Spectral gap of a quantum graph with twelve vertices and 16 wires

The wires are AB, AD, AJ, BC, BE, CE, CJ, DE, DF, FG, FH, GI, GK, HI, HJ, IL of length 1. The Hamiltonian is −d²/dx², with ψ continuous and outgoing slopes that add up to zero at each vertex, so λ₁ = 0. Bound the gap λ₂. Does an extra wire raise it or lower it?

Bounds are rounded outwards (lower ones down, upper ones up). Percentages and ratios come from the printed bounds.

Cutting GK or IL disconnects the graph, so rearrangement compares it only with an interval of the same length 16 (Nicaise): λ₂ ≥ π²/256 ≥ 0.0385.

From above, take ψ linear on each wire, with A = −3, B = −4, C = −4, D = −2, E = −4, F = 2, G = 5, H = 2, I = 5, J = −2, K = 6, L = 6.

wire | ℓ | ∫ψ′² | ∫ψ | ∫ψ²
AB | 1 | 1 | −7/2 | 37/3
AD | 1 | 1 | −5/2 | 19/3
AJ | 1 | 1 | −5/2 | 19/3
BC | 1 | 0 | −4 | 16
BE | 1 | 0 | −4 | 16
CE | 1 | 0 | −4 | 16
CJ | 1 | 4 | −3 | 28/3
DE | 1 | 4 | −3 | 28/3
DF | 1 | 16 | 0 | 4/3
FG | 1 | 9 | 7/2 | 13
FH | 1 | 0 | 2 | 4
GI | 1 | 0 | 5 | 25
GK | 1 | 1 | 11/2 | 91/3
HI | 1 | 9 | 7/2 | 13
HJ | 1 | 16 | 0 | 4/3
IL | 1 | 1 | 11/2 | 91/3
all | 16 | 63 | −3/2 | 210

With its mean removed, λ₂ ≤ 63/(210 − (−3/2)²/16) = 1344/4477 ≤ 0.3003.

On all such functions, ∫ψ′² − 0.27∫ψ² has the diagonal (2.73, 2.73, 2.73, 2.73, 2.73, 2.73, 2.73, 2.73, 2.73, 2.73, 0.91, 0.91) and the off-diagonals −1.045 for ℓ = 1. Of its pivots 2.73, 2.33, 2.26, 2.25, 0.444, 1.36, 1.93, 1.60, 0.793, −34.9, 0.337, 0.144, one is negative, so these functions' gap exceeds 0.27. The rest of a general ψ vanishes at the vertices, adds its energy without a cross term, and costs at least π². By Cauchy–Schwarz, 1/λ₂ ≤ 1/0.27 + 1/π², so λ₂ ≥ 0.2628. Dividing the wires into equal elements, the same two arguments give:

length | nodes | lower | upper | width/upper | time
1 | 12 | 0.2898 | 0.2986 | 2.9% | 1 ms
1/2 | 28 | 0.2910 | 0.2933 | 0.78% | 2 ms
1/4 | 60 | 0.29135 | 0.29190 | 0.19% | 3 ms
1/8 | 124 | 0.29142 | 0.29156 | 0.048% | 10 ms

On a wire of length ℓ, a solution of energy k² is fixed by its end values, which allows an exact count. The number of levels below k² is Σ⌊kℓ/π⌋ plus the number of negative Gaussian pivots of the vertex matrix with diagonal Σ cot kℓ and off-diagonals −1/sin kℓ.

Here every kℓ is below π, so only the pivots count.

k | pivots, A to L | count
0.53985 | 5.01, 4.25, 4.12, 4.09, 0.596, 1.65, 2.71, 0.752, −13.6, 80.3, 0.536, 0.00012 | 1
0.53986 | 5.01, 4.25, 4.12, 4.09, 0.596, 1.65, 2.71, 0.750, −13.7, 80.3, 0.536, −3.6×10⁻⁶ | 2

The count alone gives 0.291438 ≤ λ₂ ≤ 0.291449, and its lower bound is 7.6 times the first one.

An extra wire adds both a connection and some length. The same count is repeated for four of the 66 pairs of vertices, starting where the trial ψ differs most.

added | ℓ | trial ψ at its vertices | new λ₂ ≥ | new λ₂ ≤ | change of midpoint
BK | 1 | −4, 6 | 0.46129 | 0.46130 | +58%
BK | 3 | −4, 6 | 0.37188 | 0.37189 | +28%
BK | 8 | −4, 6 | 0.15348 | 0.15349 | −47%
JK | 1 | −2, 6 | 0.38254 | 0.38255 | +31%
JK | 3 | −2, 6 | 0.32297 | 0.32298 | +11%
JK | 8 | −2, 6 | 0.14703 | 0.14704 | −50%
FL | 1 | 2, 6 | 0.29647 | 0.29648 | +1.7%
FL | 3 | 2, 6 | 0.24541 | 0.24542 | −16%
FL | 8 | 2, 6 | 0.12638 | 0.12639 | −57%
AJ | 1 | −3, −2 | 0.28731 | 0.28732 | −1.4%
AJ | 3 | −3, −2 | 0.26686 | 0.26687 | −8.4%
AJ | 8 | −3, −2 | 0.15789 | 0.15790 | −46%

Among these, the largest rise is 58%, for BK of length 1, and the largest fall is 57%, for FL of length 8.